Ground-state energy of soft matter in 4 dimensions with the harmonic contact repulsion max(0, 1 − r/1.7)²

Identical classical particles lie in 4 dimensions at mean density 1, with the pair energy v(r) = max(0, 1 − r/1.7)². They may coincide. Bound e₀, the infimum of the energy per particle e over all periodic configurations, with any cell and any number of particles in it.

Bounds are rounded outwards (lower ones down, upper ones up). Unless stated otherwise, gaps come from the printed bounds.

Poisson summation gives, for any smooth and rapidly falling radial h,
e = [ĥ(0) − h(0)]/2 + ½ Σ n (v − h)(r) + ½ Σ m ĥ(k),
where n is the mean number of partners at distance r, m ≥ 0 is the Bragg intensity at |k| > 0 (1 for each reciprocal vector of a lattice), and transforms use exp(−2πik·x). The first term is Cohn and Kumar's bound if h ≤ v and ĥ ≥ 0. Numerically v̂(0) = 2.7477, and v̂ dips to −0.00018 at k = 1.52, so h = v isn't allowed.

The best trial crystal from a wider scan, and four of its rivals, with each pair on a site costing v(0) = 1. Both v and e use the unrounded r, and e covers all shells, with the tail bounded.
crystal | per site | first three r (n) on other sites | v(r) | e, at most
ℤ⁴ | 1 | 1 (8), 1.414 (24), 1.732 (32) | 0.170, 0.0283, 0 | 1.0174
A₄ | 1 | 1.156 (20), 1.636 (30), 2.003 (60) | 0.102, 0.00144, 0 | 1.044
D₄ | 1 | 1.189 (24), 1.682 (24), 2.06 (96) | 0.0903, 0.000115, 0 | 1.085
A₄* | 2 | 1.301 (20), 1.593 (40), 2.057 (40) | 0.0552, 0.00396, 0 | 1.131
D₄ | 2 | 1.414 (48), 2 (48), 2.449 (192) | 0.0283, 0, 0 | 1.179

A certificate of degree 3. With x = 0.8πr² and y = πk²/0.8, the transform takes x, x², x³ times e⁻ˣ to 2 − y, 6 − 6y + y², 24 − 36y + 12y² − y³ times 0.8^(−2) e⁻ʸ. So
h = (0.865 − 0.162x + 0.362x² − 0.0501x³) e⁻ˣ has
ĥ = 0.8^(−2) (1.5106 − 0.2064y − 0.2392y² + 0.0501y³) e⁻ʸ.
Interval arithmetic proves h ≤ v and ĥ ≥ 0. It's nearly tight at r = 0.26 (v = 0.7175, h = 0.7152), r = 1.67 (v = 0.0003114, h = 0.0002366) and k = 0.95 (ĥ = 0.00022). With ĥ(0) = 2.3603 it gives e₀ ≥ 0.74.

Higher degrees, verified in the same way, with the best of five widths. Gaps are relative to the correlation energy, 0.3565, by which the upper bound undercuts the 1.3739 of uncorrelated particles. The shells (uncertified) are the first with a weight over 0.001 in the relaxed optimum, the cheapest n, m ≥ 0 that obey Poisson's formula to that degree. No configuration need have them.
degree | x/πr² | r (n) | k (m) | lower bound | gap | seconds (for that width)
3 | 0.8 | 0.261 (2.05), 1.669 (131) | 0.951 (28.6) | 0.757 | 73% | 0.05
7 | 0.8 | 0.786 (2.26), 1.068 (7.56), 1.62 (62.2) | 0.91 (6.98), 1.524 (48.1) | 0.9180 | 28% | 0.06
15 | 0.8 | 0.978 (9.29), 1.602 (56.9), 2.202 (96.6) | 0.908 (5.8), 1.493 (47.2) | 0.9332 | 24% | 0.09
27 | 1 | 0.967 (8.32), 1.092 (1.08), 1.602 (56.7) | 0.908 (5.84), 1.493 (46.7) | 0.9339 | 23% | 0.1
41 | 1.5 | 0.969 (8.35), 1.091 (1.05), 1.602 (56.7) | 0.908 (5.83), 1.493 (46.7) | 0.9339 | 23% | 0.2
So 0.9339 ≤ e₀ ≤ 1.0174.

The gap, from unrounded values, shell by shell in the best trial state:
shell | n or m | share of gap
r = 1 | 8 | under 0.1%
r = 1.414 | 24 | 7.4%
r = 1.732 | 32 | 27.4%
k = 1 | 8 | 26.2%
k = 1.414 | 24 | 10.1%
k = 1.732 | 32 | 21.1%
Farther shells supply 7.8%.

The last h also proves e₀ ≥ 1.34089ρ − 0.40699 at every density ρ.